Bound states of a waveguide dead end with one lead

· A B C · · ·
D E F G H I ·
· J · · · K L
· M · · · N ·
O P · · · · ·
· ↓ · · · · ·

The lettered columns are 5, 4, 4, 3, 5, 5 and 5 wide, and the rows, from the top, 3, 5, 5, 3 and 5 high. The arrow continues its row or column to infinity. With hard walls, bound the eigenvalues λₙ of −∇² below the continuum.

Bounds are rounded outwards (lower ones down, upper ones up). Gaps and binding energies come from the printed numbers.

The lead is 4 wide, so the continuum's edge is π²/16 = 0.6168503. Hersch's method gives each shared border its own number p, and adds p∫ψ² over that border to the energy on one side and −p∫ψ² on the other, which changes nothing in total. Each piece then separates into intervals with these Robin coefficients at their ends (∞ at walls), and λ₁ is at least the lowest piece's level. The table gives each interval's two coefficients and its ground state, with rounded constants and coordinates measured within the piece, and adds up the exact levels, each rounded down.

piece | x ends: ground state | y ends: ground state | level ≥
A | (∞, −0.06): sin(0.350x) | (−0.26, ∞): sin(0.265(3−y)) | 0.122 + 0.070 = 0.192
B | (0.06, 0.19): cos(0.234x − 0.25) | (−0.18, ∞): sin(0.374(3−y)) | 0.054 + 0.139 = 0.193
C | (−0.19, ∞): sin(0.363(3−x)) | (−0.27, ∞): sin(0.247(3−y)) | 0.131 + 0.060 = 0.191
D | (∞, −0.46): sinh(0.450x) | (∞, ∞): sin(πy/5) | −0.203 + 0.394 = 0.191
E | (0.46, 0.01): sin(0.269x + 0.53) | (0.65, 0.26): sin(0.345y + 0.49) | 0.072 + 0.119 = 0.191
F | (−0.01, 0.17): cos(0.177x + 0.056) | (∞, 0.18): sin(0.399y) | 0.031 + 0.159 = 0.190
G | (−0.17, 0.44): sin(0.109(3−x) + 0.24) | (∞, 0.27): sin(0.427y) | 0.011 + 0.182 = 0.193
H | (−0.44, 0.15): cosh(0.445(5−x) + 0.35) | (∞, ∞): sin(πy/5) | −0.199 + 0.394 = 0.195
I | (−0.15, ∞): sin(0.169(5−x)) | (0.2, ∞): sin(0.406(5−y)) | 0.028 + 0.164 = 0.192
J | (∞, ∞): sin(πx/4) | (0.64, −0.65): cosh(0.650y + 2.4) | 0.616 − 0.423 = 0.193
K | (∞, 0.46): sin(0.469x) | (0.51, −0.2): sinh(0.164y + 0.33) | 0.220 − 0.027 = 0.193
L | (−0.46, ∞): sinh(0.450(5−x)) | (∞, ∞): sin(πy/5) | −0.203 + 0.394 = 0.191
M | (∞, ∞): sin(πx/4) | (0.36, −0.64): cosh(0.648y + 0.63) | 0.616 − 0.420 = 0.196
N | (∞, ∞): sin(πx/5) | (∞, −0.51): sinh(0.443y) | 0.394 − 0.197 = 0.197
O | (∞, −0.46): sinh(0.450x) | (∞, ∞): sin(πy/5) | −0.203 + 0.394 = 0.191
P | (0.46, ∞): sin(0.564(4−x)) | (0.65, −0.36): sinh(0.354y + 0.61) | 0.317 − 0.126 = 0.191

The lead at P, with p = −0.65, has π²/16 − 0.65² ≥ 0.194. So λ₁ ≥ 0.190.

Cutting off a lead 1.5 widths down with a Robin wall of coefficient κ leaves a tail that costs at least its threshold minus κ². So λₙ is at least the smaller of that and the cut region's n-th level, which finite elements bound by Lehmann–Goerisch. The same functions, with tails that decay at the rate κ, give upper bounds. Binding is the edge minus the upper bound.

n | κ | lower | upper | binding/edge | gap/binding
1 | 0.6424 | 0.204017 | 0.204019 | 66.9% | 0.00048%
2 | 0.5509 | 0.313273 | 0.313286 | 49.2% | 0.0043%
3 | 0.5197 | 0.346670 | 0.346677 | 43.8% | 0.0026%
4 | 0.4514 | 0.413000 | 0.413007 | 33.0% | 0.0034%
5 | 0.4293 | 0.432447 | 0.432453 | 29.9% | 0.0033%
6 | 0.3218 | 0.513256 | 0.513261 | 16.8% | 0.0048%

Neumann cuts at the arrows' tails leave level 7 at or above 0.6180, so exactly six levels lie below the edge. The maps give the trial probabilities in percent (uncertified), with the sign of ψ, or ± where both signs matter.

n = 1, with under 1% in the lead:
 ·  6 12  2  ·  ·  ·
 2 28 38 10  1 <1  ·
 ·  1  ·  ·  · <1 <1
 · <1  ·  ·  · <1  ·
<1 <1  ·  ·  ·  ·  ·

n = 2, with under 1% in the lead:
  ·  <1  <1  <1   ·   ·   ·
 <1  −1  <1  +1  +6 +24   ·
  ·  <1   ·   ·   · +54 +11
  ·  <1   ·   ·   ·  +3   ·
 <1  <1   ·   ·   ·   ·   ·

n = 3, with under 1% in the lead:
  ·  +3  −4  −4   ·   ·   ·
 +8 +32 ±11 −24  −8  <1   ·
  ·  +2   ·   ·   ·  +3  +1
  ·  <1   ·   ·   ·  <1   ·
 <1  <1   ·   ·   ·   ·   ·

n = 4, with 5% in the lead:
  ·  <1  <1  <1   ·   ·   ·
 <1  <1  <1  <1  <1  <1   ·
  ·  <1   ·   ·   ·  <1  <1
  ·  +4   ·   ·   ·  <1   ·
+33 +58   ·   ·   ·   ·   ·

n = 5, with under 1% in the lead:
  ·  <1  −2  <1   ·   ·   ·
 +3  +4  −3  ±1 +31 +30   ·
  ·  <1   ·   ·   · −16  −7
  ·  <1   ·   ·   ·  −3   ·
 <1  <1   ·   ·   ·   ·   ·

n = 6, with under 1% in the lead:
  ·  −4  −8  <1   ·   ·   ·
+16 ±13  ±8 +16 +12 −14   ·
  ·  +2   ·   ·   ·  ±4  +2
  ·  <1   ·   ·   ·  +1   ·
 <1  <1   ·   ·   ·   ·   ·